A sum of squares for two coupled anharmonic coordinates

(a) A particle in two dimensions has H = −∇² + V with V = x⁴/4 − x³y/2 + 4x²y² + y⁴ − y²/4 (ħ²/2m = 1). E₀ is its lowest energy. Enclose E₀ between a sum of squares and a Gaussian.
(b) As in (a), with V = x⁴/4 − x³y/2 + 4x²y² + y⁴ − y²/2.
(c) As in (a), with V = x⁴/4 − x³y/2 + 4x²y² + y⁴ − y².

Bounds are rounded outwards (lower ones down, upper ones up). Gaps and percentages come from the rounded numbers as printed.

(a) For any real vector field W, H = ΣAᵢ†Aᵢ + U with Aᵢ = ∂ᵢ + Wᵢ and U = V + div W − |W|². So E₀ ≥ min U.

W = (2x/3, 2y/3) has div W = 4/3 and |W|² = 4x²/9 + 4y²/9, so
  U = x⁴/4 − x³y/2 + 4x²y² + y⁴ − 4x²/9 − 25y²/36 + 4/3
    = (1/4)(x² − xy + 3y²/2 − 8/9)² + (7/16)(6xy/7 + y² − 2/63)² + (75/28)(xy − 53/675)² + 6797/6075
and E₀ ≥ 6797/6075 > 1.11.

W = (3x/4, y) has div W = 7/4 and |W|² = 9x²/16 + y², so
  U = x⁴/4 − x³y/2 + 4x²y² + y⁴ − 9x²/16 − 5y²/4 + 7/4
    = (1/4)(x² − xy + 3y²/2 − 9/8)² + (7/16)(6xy/7 + y² − 13/28)² + (75/28)(xy − 1/25)² + 267/200
and E₀ ≥ 267/200 > 1.33.

Upper bound. Let ψ² be Gaussian with covariance C = [[α, κ], [κ, β]] and mean 0, so that its kinetic energy is tr C⁻¹/4. Here ⟨V⟩ = 3α²/4 − 3ακ/2 + 4αβ + 8κ² + 3β² − β/4. With α = 1/3, β = 1/3 and κ = 0, E₀ ≤ (3/4 + 3/4) + (1/12 + 4/9 + 1/3 − 1/12) = 41/18 < 2.28.

So 1.33 ≤ E₀ ≤ 2.28, a gap of 43% of the zero-point energy (2.20). Numerically (uncertified) E₀ ≈ 2.189. On the same scale the lower bounds 1.11 and 1.33 miss it by 49% and 39%, and the upper by 4.1%.

(b) W = (2x/3, 2y/3) has div W = 4/3 and |W|² = 4x²/9 + 4y²/9, so
  U = x⁴/4 − x³y/2 + 4x²y² + y⁴ − 4x²/9 − 17y²/18 + 4/3
    = (1/4)(x² − xy + 3y²/2 − 8/9)² + (7/16)(6xy/7 + y² − 20/63)² + (75/28)(xy − 26/675)² + 6608/6075
and E₀ ≥ 6608/6075 > 1.08.

W = (5x/6, y) has div W = 11/6 and |W|² = 25x²/36 + y², so
  U = x⁴/4 − x³y/2 + 4x²y² + y⁴ − 25x²/36 − 3y²/2 + 11/6
    = (1/4)(x² − xy + 3y²/2 − 25/18)² + (7/16)(6xy/7 + y² − 11/21)² + (75/28)(xy − 38/675)² + 7427/6075
and E₀ ≥ 7427/6075 > 1.22.

Upper bound. Here ⟨V⟩ = 3α²/4 − 3ακ/2 + 4αβ + 8κ² + 3β² − β/2. With α = 1/3, β = 1/3 and κ = 0, E₀ ≤ (3/4 + 3/4) + (1/12 + 4/9 + 1/3 − 1/6) = 79/36 < 2.20.

So 1.22 ≤ E₀ ≤ 2.20, a gap of 45% of the zero-point energy (2.17). Numerically (uncertified) E₀ ≈ 2.112. On the same scale the lower bounds 1.08 and 1.22 miss it by 48% and 41%, and the upper by 4.1%.

(c) W = (x, y) has div W = 2 and |W|² = x² + y², so
  U = x⁴/4 − x³y/2 + 4x²y² + y⁴ − x² − 2y² + 2
    = (1/4)(x² − xy + 3y²/2 − 2)² + (7/16)(6xy/7 + y² − 4/7)² + (75/28)(xy − 8/75)² + 62/75
and E₀ ≥ 62/75 > 0.82.

W = (4x/5, 4y/5) has div W = 8/5 and |W|² = 16x²/25 + 16y²/25, so
  U = x⁴/4 − x³y/2 + 4x²y² + y⁴ − 16x²/25 − 41y²/25 + 8/5
    = (1/4)(x² − xy + 3y²/2 − 32/25)² + (7/16)(6xy/7 + y² − 136/175)² + (75/28)(xy − 4/375)² + 1736/1875
and E₀ ≥ 1736/1875 > 0.92.

Upper bound. Here ⟨V⟩ = 3α²/4 − 3ακ/2 + 4αβ + 8κ² + 3β² − β. With α = 1/3, β = 1/3 and κ = 0, E₀ ≤ (3/4 + 3/4) + (1/12 + 4/9 + 1/3 − 1/3) = 73/36 < 2.03.

So 0.92 ≤ E₀ ≤ 2.03, a gap of 50% of the zero-point energy (2.20). Numerically (uncertified) E₀ ≈ 1.946. On the same scale the lower bounds 0.82 and 0.92 miss it by 51% and 47%, and the upper by 3.8%.